The magnetization curve of the spin-(1, ½) Heisenberg dimerized J₁–J₂ chain

Each cell n ∈ ℤ has spins aₙ and bₙ of lengths 1 and ½ (ħ = 1), and

H = H₀ − h Sᶻ_total, with H₀ = Σₙ [aₙ·bₙ + 1.5 bₙ·aₙ₊₁ + 0.5 (aₙ·aₙ₊₁ + bₙ·bₙ₊₁)].

Bound M, the ground state's Sᶻ per cell, for h ≥ 0.

Bounds on energies, M and h are rounded outwards (lower ones down, upper ones up). Widths come from the printed bounds.

Let e(h) be the ground-state energy per cell. At h = 2.4, the translates of

K = 0.65 a₂·b₂ + 0.35 a₃·b₃ + 0.5 b₁·a₂ + b₂·a₃ + 0.5 a₂·a₃ + 0.2 b₁·b₂ + 0.3 b₂·b₃ − 1.05 aᶻ₂ − 1.35 aᶻ₃ − 0.55 bᶻ₁ − 1.65 bᶻ₂ − 0.2 bᶻ₃

add up to H. The lowest sectors of K begin at −1.973 for total Sᶻ = −½ (18 states), −2.676 for ½ (18), −2.6975 for 3/2 (12) and −2.514 for 5/2 (5). So e(2.4) ≥ −2.698.

Below, L ≤ e comes in the same way from clusters of up to seven spins, with the best added operator that cancels between translates. These are separate certificates, which are not printed, and L(2.4) = −2.6331 improves on the bound from K. A matrix-product state with ⟨H₀⟩ ≤ ε and magnetization m (both rounded safely) gives e ≤ U = ε − hm, rounded up. Reversing all spins shows that M ≥ 0 for h > 0. A ground state at h is a trial state at h′, so (h′ − h)M ≤ U(h) − L(h′), and the best h′ on each side gives the last column. A cluster certificate proves M = 1.5 for h > 3.976.

h | ε | m | U | L | proved M
0 | −1.7292 | 0 | −1.7292 | −1.75001 | within ±0.095
0.4 | −1.7038 | 0.1248 | −1.7537 | −1.767 | 0.009 to 0.22
0.8 | −1.5762 | 0.324 | −1.8354 | −1.8399 | 0.17 to 0.50
1.2 | −1.4318 | 0.5 | −2.0318 | −2.0332 | 0.479 to 0.502
1.6 | −1.4318 | 0.5 | −2.2318 | −2.2331 | 0.4965 to 0.5017
2 | −1.4318 | 0.5 | −2.4318 | −2.4331 | 0.4982 to 0.5033
2.4 | −1.4318 | 0.5 | −2.6318 | −2.6331 | 0.49 to 0.69
2.8 | −0.5923 | 0.8232 | −2.8972 | −2.9072 | 0.66 to 0.91
3.2 | −0.2191 | 0.9472 | −3.2501 | −3.2593 | 0.85 to 1.01
3.6 | −0.0484 | 1 | −3.6484 | −3.6532 | 0.97 to 1.20
4 | 1.875 | 1.5 | −4.125 | −4.125 | 1.5

The trial energy −1.4318 − 0.5h exceeds L(1.2) by at most 0.0014 and L(2.4) by at most 0.0013, so 0.5 − 0.0014/(h − 1.2) ≤ M ≤ 0.5 + 0.0013/(2.4 − h) in between. For 1.5 ≤ h ≤ 2.1, this keeps M within 0.4953 to 0.5044, where 1/2 is 1/3 of saturation. The trial state at h = 1.2 has, averaged over n, ⟨aᶻₙ⟩ = 0.676, ⟨bᶻₙ⟩ = −0.176, ⟨aₙ·bₙ⟩ = −0.317, ⟨bₙ·aₙ₊₁⟩ = −0.932, ⟨aₙ·aₙ₊₁⟩ = 0.516 and ⟨bₙ·bₙ₊₁⟩ = 0.050.

At h = 2, the rows 1.2 and 2.4 give (−2.0332 + 2.4318)/0.8 ≤ M ≤ (−2.4318 + 2.6331)/0.4. That interval depends on the cluster (a run of sites in the order a₁, b₁, a₂, …) as follows.

best of up to three clusters of each length, by the sum of both L | L(1.2) | L(2.4) | M(2) | width, as a part of saturation | time
b₁…a₃ | −2.106 | −2.705 | 0.40 to 0.69 | 19% | 0.1 s
a₁…a₃ | −2.0389 | −2.645 | 0.491 to 0.533 | 2.8% | 0.3 s
a₁…b₃ | −2.0378 | −2.6378 | 0.492 to 0.515 | 1.5% | 0.4 s
first table (up to 7 spins) | −2.0332 | −2.6331 | 0.4982 to 0.5033 | 0.34% | 3 s

The rounded table can't prove an exactly flat plateau, but it limits how wide one can be. A state of magnetization M has ⟨H₀⟩ ≥ L + hM for every row of the first table. To be a ground state it must lie at or below every trial energy, which is possible only between the fields listed here for chosen values of M.

M | ⟨H₀⟩ ≥ | lowest h | highest h
0 | −1.75001 | 0 | (−1.7038 + 1.75001)/0.1248 ≤ 0.38
1/2 | −1.4331 | (−1.4331 + 1.5762)/(0.5 − 0.324) ≥ 0.81 | (−0.5923 + 1.4331)/(0.8232 − 0.5) ≤ 2.61
1 | −0.0532 | (−0.0532 + 0.2191)/(1 − 0.9472) ≥ 3.14 | (1.875 + 0.0532)/(1.5 − 1) ≤ 3.86